A sum of squares for two coupled anharmonic coordinates

(a) A particle in two dimensions has H = −∇² + V with V = x⁴/2 + 4y⁴ − xy/4 (ħ²/2m = 1). E₀ is its lowest energy. Enclose E₀ between a sum of squares and a Gaussian.
(b) As in (a), with V = 2x⁴ + 4y⁴ − xy/4.

Bounds are rounded outwards (lower ones down, upper ones up). Gaps and percentages come from the rounded numbers as printed.

(a) For any real vector field W, H = ΣAᵢ†Aᵢ + U with Aᵢ = ∂ᵢ + Wᵢ and U = V + div W − |W|². So E₀ ≥ min U.

W = (x, y) has div W = 2 and |W|² = x² + y², so
  U = x⁴/2 + 4y⁴ − x² − xy/4 − y² + 2
    = (1/2)(x² − y²/2 − 1)² + (31/8)(y² − 6/31)² + (1/2)(xy − 1/4)² + 1313/992
and E₀ ≥ 1313/992 > 1.32.

W = (2x/3, 5y/3) has div W = 7/3 and |W|² = 4x²/9 + 25y²/9, so
  U = x⁴/2 + 4y⁴ − 4x²/9 − xy/4 − 25y²/9 + 7/3
    = (1/2)(x² − y²/6 − 4/9)² + (287/72)(y² − 44/123)² + (1/6)(xy − 3/4)² + 57767/35424
and E₀ ≥ 57767/35424 > 1.63.

W = (2x/3 − y/15, 5y/3 − x/15) has div W = 7/3 and |W|² = 101x²/225 − 14xy/45 + 626y²/225, so
  U = x⁴/2 + 4y⁴ − 101x²/225 + 11xy/180 − 626y²/225 + 7/3
    = (1/2)(x² − y²/15 − 41/90)² + (1799/450)(y² − 545/1542)² + (1/15)(xy + 1/3)² + (1/150)(x + 5y/4)² + 7y²/2400 + 99619/57825
and E₀ ≥ 99619/57825 > 1.72.

Upper bound. Let ψ² be Gaussian with covariance C = [[α, κ], [κ, β]] and mean 0, so that its kinetic energy is tr C⁻¹/4. Here ⟨V⟩ = 3α²/2 + 12β² − κ/4. With α = 2/5, β = 1/5 and κ = 0, E₀ ≤ (5/8 + 5/4) + (6/25 + 12/25) = 519/200 < 2.60.

So 1.72 ≤ E₀ ≤ 2.60, a gap of 35% of the zero-point energy (2.53). Numerically (uncertified) E₀ ≈ 2.524. On the same scale the lower bounds 1.32, 1.63 and 1.72 miss it by 48%, 35% and 32%, and the upper by 3.0%.

(b) W = (3x/2, 3y/2) has div W = 3 and |W|² = 9x²/4 + 9y²/4, so
  U = 2x⁴ + 4y⁴ − 9x²/4 − xy/4 − 9y²/4 + 3
    = 2(x² − y²/8 − 9/16)² + (127/32)(y² − 81/254)² + (1/2)(xy − 1/4)² + 7853/4064
and E₀ ≥ 7853/4064 > 1.93.

Upper bound. Here ⟨V⟩ = 6α² + 12β² − κ/4. With α = 1/4, β = 1/4 and κ = 0, E₀ ≤ (1 + 1) + (3/8 + 3/4) = 25/8 < 3.13.

So 1.93 ≤ E₀ ≤ 3.13, a gap of 40% of the zero-point energy (3.02). Numerically (uncertified) E₀ ≈ 3.019. On the same scale the lower bound misses it by 36%, and the upper by 3.7%.